Casimir bounds for spins 1 and 3/2 on a polyhedron of 9 triangles and 3 pentagons

Sites 1, 3, 6, 7, 9, 10, 11 have spin s = 1; sites 2, 4, 5, 8 have spin s = 3/2. H = Σ J Sᵢ·Sⱼ over 21 bonds:
J = 4 on 1–7, 1–9, 6–7, 6–10, 7–8, 8–9, 8–10, 9–11, 10–11
J = 2 on 7–9, 7–10, 9–10
J = 1 on 1–2, 2–3, 2–4, 2–5, 3–4, 3–5, 4–5, 4–11, 5–6
Bound E₀, the lowest of its 559,872 energies, by splitting H into solvable pieces.

Bounds, including those in the coupled state's steps, are rounded outwards (lower ones down, upper ones up). Gaps, the slack and its shares come from the printed numbers.

If H is a sum of pieces, E₀ is at least the sum of their lowest eigenvalues. S(A) sums the spins on the sites A, so S(A)² = Σ s(s+1) + 2Σ Sᵢ·Sⱼ. Two such spins of sizes a and b, coupled to c (written a ⊗ b → c), have S(A)·S(B) = [c(c+1) − a(a+1) − b(b+1)]/2. Images are under the 6 symmetries generated by (4 5)(6 11)(7 9) and (1 6)(2 5)(9 10).

Minimizing each bond, E₀ ≥ −6×1×(3/2 + 1) − 6×4×1×(1 + 1) − 3×(3/2)×(3/2 + 1) − 3×4×1×(3/2 + 1) − 3×2×1×(1 + 1) = −116.25. That would need S₇·S(1,6,8,9,10) = −4×2 − 2.5 = −10.5, below its minimum −6.5.

A star is a site with some of its neighbours. A linear program shares the couplings among stars:
  S₇·S(1,6,8,9,10) ≥ −1×(11/2 + 1) = −6.5; likewise S₉·S(1,7,8,10,11) and S₁₀·S(6,7,8,9,11)
  0.5 S₂·S(1,3,4,5) ≥ −0.5×(3/2)×(5 + 1) = −4.5; likewise S₄·S(2,3,5,11) and S₅·S(2,3,4,6)
  0.5 S₁·S(2,7,9) ≥ −0.5×1×(7/2 + 1) = −2.25; likewise S₆·S(5,7,10) and S₁₁·S(4,9,10)
  0.5 S₃·S(2,4,5) ≥ −0.5×1×(9/2 + 1) = −2.75
  2.5 S₇·S(1,6,8) ≥ −2.5×1×(7/2 + 1) = −11.25; likewise S₉·S(1,8,11) and S₁₀·S(6,8,11)
  0.5 S₈·S(7,9,10) ≥ −0.5×(3/2)×(3 + 1) = −3
Pairs in several pieces get their full J: 2×0.5 = 1 on 1–2, 2–3, 2–4; 2.5 + 1 + 0.5 = 4 on 1–7, 7–8; 2×1 = 2 on 7–9 (and pairs equivalent by symmetry). So E₀ ≥ −3×6.5 − 3×4.5 − 3×2.25 − 2.75 − 3×11.25 − 3 = −79.25. No weights do better: ⟨Sᵢ·Sⱼ⟩ = −2 on 1–2, 4–11, 5–6, 7–8, 8–9, 8–10; −1.25 on 1–7, 1–9, 6–7, 6–10, 9–11, 10–11; −11/6 on 2–3, 3–4, 3–5; −31/12 on 2–4, 2–5, 4–5; −1 on 7–9, 7–10, 9–10 obeys all such inequalities at this energy. But it makes S(2,3,4,5)² = 13.25 + 2×(−3×11/6 − 3×31/12) = −13.25, below its minimum 0.75.

Adding triangles and tetrahedra:
  S₁·S(2,7,9) ≥ −1×(7/2 + 1) = −4.5; likewise S₆·S(5,7,10) and S₁₁·S(4,9,10)
  0.5 S(2,3,4,5)² ≥ 0.5×(1/2)×(3/2) = 0.375
  2 S₇·S(1,6,8) ≥ −2×1×(7/2 + 1) = −9; likewise S₉·S(1,8,11) and S₁₀·S(6,8,11)
  S(7,8,9,10)² ≥ (1/2)×(3/2) = 0.75
  S₇·S(1,6) ≥ −1×(2 + 1) = −3; likewise S₉·S(1,11) and S₁₀·S(6,11)
Pairs in several pieces get their full J: 2 + 2×1 = 4 on 1–7; 2×2 = 4 on 7–8 (and pairs equivalent by symmetry). Subtract the squares' s(s+1) terms, 3.5×2 + 2.5×3.75 = 16.375. So E₀ ≥ −3×4.5 + 0.375 − 3×9 + 0.75 − 3×3 − 16.375 = −64.75. Bicliques such as S(7,9)·S(1,8,10) gain nothing.

S(A)², S(B)² and S(A)·S(B) commute, so mixed pieces are solvable too, bonded or not:
  −(1/20) S(1,7,9)·S(2,4,5) + (1/50) S(1,7,9)² + (1/50) S(2,4,5)² is least at 0 ⊗ 1/2 → 1/2: −(1/20)×0 + (1/50)×0 + (1/50)×(3/4) = 3/200 [3 images]
  −(11/100) S₇·S(1,2,5,9) + (1/40) S(1,2,5,9)² is least at 1 ⊗ 2 → 3: −(11/100)×2 + (1/40)×6 = −7/100 [6 images]
  (28/25) S₇·S(1,6,8,9) + (4/25) S(1,6,8,9)² is least at 1 ⊗ 7/2 → 5/2: (28/25)×(−9/2) + (4/25)×(63/4) = −63/25 [6 images]
  (19/20) S₁·S(2,7,9) + (27/200) S(2,7,9)² is least at 1 ⊗ 7/2 → 5/2: (19/20)×(−9/2) + (27/200)×(63/4) = −1719/800 [3 images]
  S₃·S(2,4,5) + (39/100) S(2,4,5)² is least at 1 ⊗ 3/2 → 1/2: (−5/2) + (39/100)×(15/4) = −83/80
  (2/25) S₇·S(1,6,8) − (8/25) S(1,6,8)² is least at 1 ⊗ 7/2 → 5/2: (2/25)×(−9/2) − (8/25)×(63/4) = −27/5 [3 images]
  −(16/25) S₇·S(9,10,11) + (43/200) S(9,10,11)² is least at 1 ⊗ 1 → 2: −(16/25)×1 + (43/200)×2 = −21/100 [3 images]
  (26/25) S₈·S(7,9,10) + (13/50) S(7,9,10)² is least at 3/2 ⊗ 3 → 3/2: (26/25)×(−6) + (13/50)×12 = −78/25
Pairs in several pieces get their full J: 19/20 + 2×1/20 − 1/20 = 1 on 1–2; 1/20 − 1/20 = 0 on 1–4; 2×8/25 − 16/25 = 0 on 1–6, 1–10; 2×28/25 + 19/20 + 43/100 + 8/25 + 2/25 + 1/20 + 1/25 − 11/100 = 4 on 1–7; 4×8/25 − 2×16/25 = 0 on 1–8; 39/50 + 2×1/20 + 3×1/25 = 1 on 2–4; 27/100 + 1/20 − 2×1/20 − 2×11/100 = 0 on 2–7; 2×1/20 − 2×1/20 = 0 on 2–10; 2×28/25 + 26/25 + 2×8/25 + 2/25 = 4 on 7–8; 2×28/25 + 13/25 + 43/100 + 27/100 + 1/25 − 2×11/100 − 2×16/25 = 2 on 7–9 (and pairs equivalent by symmetry). Subtract the squares' s(s+1) terms, (993/200)×2 + (411/200)×(15/4) = 14109/800. So E₀ ≥ 3×3/200 − 6×7/100 − 6×63/25 − 3×1719/800 − 83/80 − 3×27/5 − 3×21/100 − 78/25 − 14109/800 = −12113/200.

Any state's mean energy bounds E₀ from above. A collinear state with 2, 4, 7, 9, 10 down frustrates 2–4, 3–5, 5–6, 7–9, 7–10, 9–10 and gives −3×6 − 6×4 − 2×2.25 − 4×1.5 + 2×1.5 + 3×2 + 2.25 = −41.25. In a coupled state Sᵢ acts as gᵢS(A) (projection theorem), with g = 1 at first. Joining A to B adds the energy K times the product S(A)·S(B), where K = Σ J gᵢgⱼ over the bonds between them:
  Align S(6,8,11) to 7/2: g = 2/7 for s = 1 and 3/7 for s = 3/2.
  Align S(7,9) to 2: g = 1/2, inner bonds 2×1 = 2.
  S₄ with S₅, 3/2 ⊗ 3/2 → 0: product (0 − 3.75 − 3.75)/2 = −3.75, K = 1, energy −3.75.
  S(6,8,11) with S₁₀, 7/2 ⊗ 1 → 5/2: product (8.75 − 15.75 − 2)/2 = −4.5, K = 2×4×(2/7) + 4×(3/7) = 4, energy −18; g scales by (15.75 − 4.5)/8.75 = 9/7 and −2/7.
  S₁ with S(6,8,10,11), 1 ⊗ 5/2 → 7/2: product (15.75 − 2 − 8.75)/2 = 2.5, K = 0, energy 0; g scales by (2 + 2.5)/15.75 = 2/7 and 5/7.
  S(1,6,8,10,11) with S(7,9), 7/2 ⊗ 2 → 3/2: product (3.75 − 15.75 − 6)/2 = −9, K = 2×4×(2/7)×(1/2) + 2×4×(90/343)×(1/2) + 2×4×(135/343)×(1/2) + 2×2×(−10/49)×(1/2) = 1152/343, energy < −30.227; g scales by (15.75 − 9)/3.75 = 9/5 and −4/5.
  S(1,6…11) with S₃, 3/2 ⊗ 1 → 5/2: product (8.75 − 3.75 − 2)/2 = 1.5, K = 0, energy 0; g scales by (3.75 + 1.5)/8.75 = 3/5 and 2/5.
  S(1,3,6…11) with S₂, 5/2 ⊗ 3/2 → 1: product (2 − 8.75 − 3.75)/2 = −5.25, K = 1×(54/175) + 1×(2/5) = 124/175, energy −3.72.
So E₀ ≤ 2 − 3.75 − 18 − 30.227 − 3.72 = −53.697, with S = 1 carried by S(1,2,3,6…11).

method | certified E₀ | relative gap to −55.664
21 bonds | ≥ −116.250 | 109%
+ 131 stars | ≥ −79.250 | 42%
+ 13 triangles and tetrahedra | ≥ −64.750 | 16%
+ 15 bicliques | ≥ −64.750 | 16%
26 pieces as above | ≥ −60.565 | 8.8%
best mixed pieces found on pairs, ≤ 6 connected sites, stars or bicliques (0.1 s) | ≥ −60.474 | 8.6%
SDP, ⟨O†O⟩ ≥ 0 for O linear in the spins (16 moments, <0.1 s) | ≥ −79.155 | 42%
SDP, O quadratic (329 moments, 0.2 s) | ≥ −56.410 | 1.3%
collinear | ≤ −41.250 | 26%
coupled | ≤ −53.697 | 3.5%
matrix-product state (80 multiplets kept, S = 1, 2 s) | ≤ −55.664 | 0

Uncertified ⟨Sᵢ·Sⱼ⟩, averaged over images, in the matrix-product state (coupled state in brackets): −0.84 (−0.54) on 1–2, −1.27 (−1.25) on 1–7, −0.73 (−0.70) on 2–3, −1.27 (−1.25) on 2–4, −1.83 (−1.82) on 7–8, 0.88 (0.95) on 7–9. The last split's slack, −55.664 + 60.565 = 4.901, divides among its pieces by how far their means in that state (from unrounded correlations) exceed their minima:
piece | mean | minimum | share with images
0.95 S₁·S(2,7,9) + 0.135 S(2,7,9)² | −1.69 | −1719/800 | 28%
−0.11 S₇·S(1,2,5,9) + 0.025 S(1,2,5,9)² | 0.086 | −0.07 | 19%
0.08 S₇·S(1,6,8) − 0.32 S(1,6,8)² | −5.14 | −5.4 | 16%
1.12 S₇·S(1,6,8,9) + 0.16 S(1,6,8,9)² | −2.424 | −2.52 | 12%
−0.64 S₇·S(9,10,11) + 0.215 S(9,10,11)² | −0.066 | −0.21 | 9%
1.04 S₈·S(7,9,10) + 0.26 S(7,9,10)² | −2.78 | −3.12 | 7%
S₃·S(2,4,5) + 0.39 S(2,4,5)² | −0.79 | −1.0375 | 5%
−0.05 S(1,7,9)·S(2,4,5) + 0.02 S(1,7,9)² + 0.02 S(2,4,5)² | 0.086 | 0.015 | 4%